Building the Kantorovich potential of three dipoles on 12 sites of a triangular lattice

A finite lattice model has three dipoles, at most one per site. Along two unit vectors at 60°, the sites are A (4,0), B (4,1), C (3,2), D (4,2), E (5,2), F (6,2), G (2,3), H (3,3), J (4,3), K (0,4), L (1,4), M (0,5):

      A
       B
      C D E F
     G H J
  K L
   M

The dipolar pair energy 216/r³ is rounded to w = 216, 42, 27, 12, 8, 5, 5, 3, 3, 2, 2, 1 at squared distances r² = 1, 3, 4, 7, 9, 12, 13, 16, 19, 21, 27, 28. The mean occupations are ρ = A 0.2, B 0.2, C 0.2, D 0.2, E 0.2, F 0.4, G 0.4, H 0.4, J 0.2, K 0.2, L 0.2, M 0.2. A plan is a mixture of configurations (lists of occupied sites) with these means, and V is the least mean repulsion of any plan. No quantum state with these occupations has less.

The pair energies are
    B   C   D   E   F   G   H   J  K   L   M
A 216  42  27  12   5  12  12   8  3   5   2
B     216 216  42  12  27  42  27  5   8   3
C         216  27   8 216 216  42 12  27   8
D             216  27  42 216 216  5  12   5
E                 216  12  42 216  3   5   3
F                       5  12  42  1   3   2
G                         216  27 42 216  27
H                             216 12  42  12
J                                  5  12   5
K                                    216 216
L                                        216

Given any potential u on the sites, call a configuration's repulsion minus its sum of u its net energy. If c is the lowest of the 220 net energies, averaging gives V ≥ c + Σ u_i ρ_i. Start from the Hartree potential Σ_{j≠i} w_ij ρ_j, rounded: u = A 75, B 179, C 294, D 297, E 213, F 70, G 213, H 253, J 220, K 115, L 205, M 108. The lowest is CEL, with c = 59 − 294 − 213 − 205 = −653, so V ≥ −653 + 555.6 = −97.4.

If every lowest configuration has at most k dipoles in a set S, but ρ(S) > k, raising u on S by δ gains δ(ρ(S) − k), until a fuller configuration ties. Each step scans many sets for an S with a large gain. It lists the configurations that are lowest, then one that ties with them soonest and its present net energy.
1. S = ABFGHKM has ρ = 2 but gets none from CEL. BHL has 2 there, at 92 − 179 − 253 − 205 = −545, so δ = 108/2 = 54. Now u = (129, 233, 294, 297, 213, 124, 267, 307, 220, 169, 205, 162), c = −653, V ≥ 10.6.
2. S = AF has ρ = 0.6 but gets none from BHL, CEL. DFG has 1 there, at 74 − 297 − 124 − 267 = −614, so δ = 39. Now u = (168, 233, 294, 297, 213, 163, 267, 307, 220, 169, 205, 162), c = −653, V ≥ 34.
3. S = AEFJKM has ρ = 1.4 but gets at most 1 from BHL, CEL, DFG. CEK has 2 there, at 42 − 294 − 213 − 169 = −634, so δ = 19. Now u = (187, 233, 294, 297, 232, 182, 267, 307, 239, 188, 205, 181), c = −672, V ≥ 41.6.
4. S = AFHJL has ρ = 1.4 but gets at most 1 from CEK, CEL, DFG. AEH has 2 there, at 66 − 187 − 232 − 307 = −660, so δ = 12. Now u = (199, 233, 294, 297, 232, 194, 267, 319, 251, 188, 217, 181), c = −684, V ≥ 46.4.
5. S = ABEFGJKLM has ρ = 2.2 but gets 2 from AEH, CEL, DFG. AGJ has 3 there, at 47 − 199 − 267 − 251 = −670, so δ = 14. Now u = (213, 247, 294, 297, 246, 208, 281, 319, 265, 202, 231, 195), c = −712, V ≥ 49.2.
6. S = M has ρ = 0.2 but gets none from AEH, AGJ, BGJ, CEL, DFG. BHM has 1 there, at 57 − 247 − 319 − 195 = −704, so δ = 8. Now u = (213, 247, 294, 297, 246, 208, 281, 319, 265, 202, 231, 203), c = −712, V ≥ 50.8.
7. S = FJKLM has ρ = 1.2 but gets at most 1 from AEH, AGJ, BGJ, BHM, CEL, DFG. CJL has 2 there, at 81 − 294 − 265 − 231 = −709, so δ = 3. Now u = (213, 247, 294, 297, 246, 211, 281, 319, 268, 205, 234, 206), c = −715, V ≥ 51.4.
8. S = K has ρ = 0.2 but gets none from AGJ, BGJ, BHM, CEL, CJL, DFG. EHK has 1 there, at 57 − 246 − 319 − 205 = −713, so δ = 2. Now u = (213, 247, 294, 297, 246, 211, 281, 319, 268, 207, 234, 206), c = −715, V ≥ 51.8.
9. S = ABCFK has ρ = 1.2 but gets 1 from AGJ, BGJ, BHM, CEL, CJL, DFG, EHK. AFH has 2 there, at 29 − 213 − 211 − 319 = −714, so δ = 1. Now u = (214, 248, 295, 297, 246, 212, 281, 319, 268, 208, 234, 206), c = −716, V ≥ 52.

No set is short now, yet the lowest configurations still can't be mixed into ρ. Maximizing over all potentials at once, a linear program, gives u = (225, 256, 280, 286, 246, 223, 276, 289, 257, 224, 244, 223), c = −711 and V ≥ 52.4. Its lowest configurations do yield a plan, which attains that bound:
probability | configuration | repulsion | sum of u
0.2 | AGJ | 12 + 8 + 27 = 47 | 758
0.2 | BHM | 42 + 3 + 12 = 57 | 768
0.2 | CEL | 27 + 27 + 5 = 59 | 770
0.2 | DFG | 27 + 42 + 5 = 74 | 785
0.2 | FHK | 12 + 1 + 12 = 25 | 736
Hence V = 0.2·47 + 0.2·57 + 0.2·59 + 0.2·74 + 0.2·25 = 52.4, which is 225.24 below the mean field, Σ_{i<j} w_ij ρ_i ρ_j = 277.64. Relative to that 225.24, the gap was 67% initially, 8.2% after step 2, 1.4% after step 5, 0.44% after step 7 and 0.18% after step 9.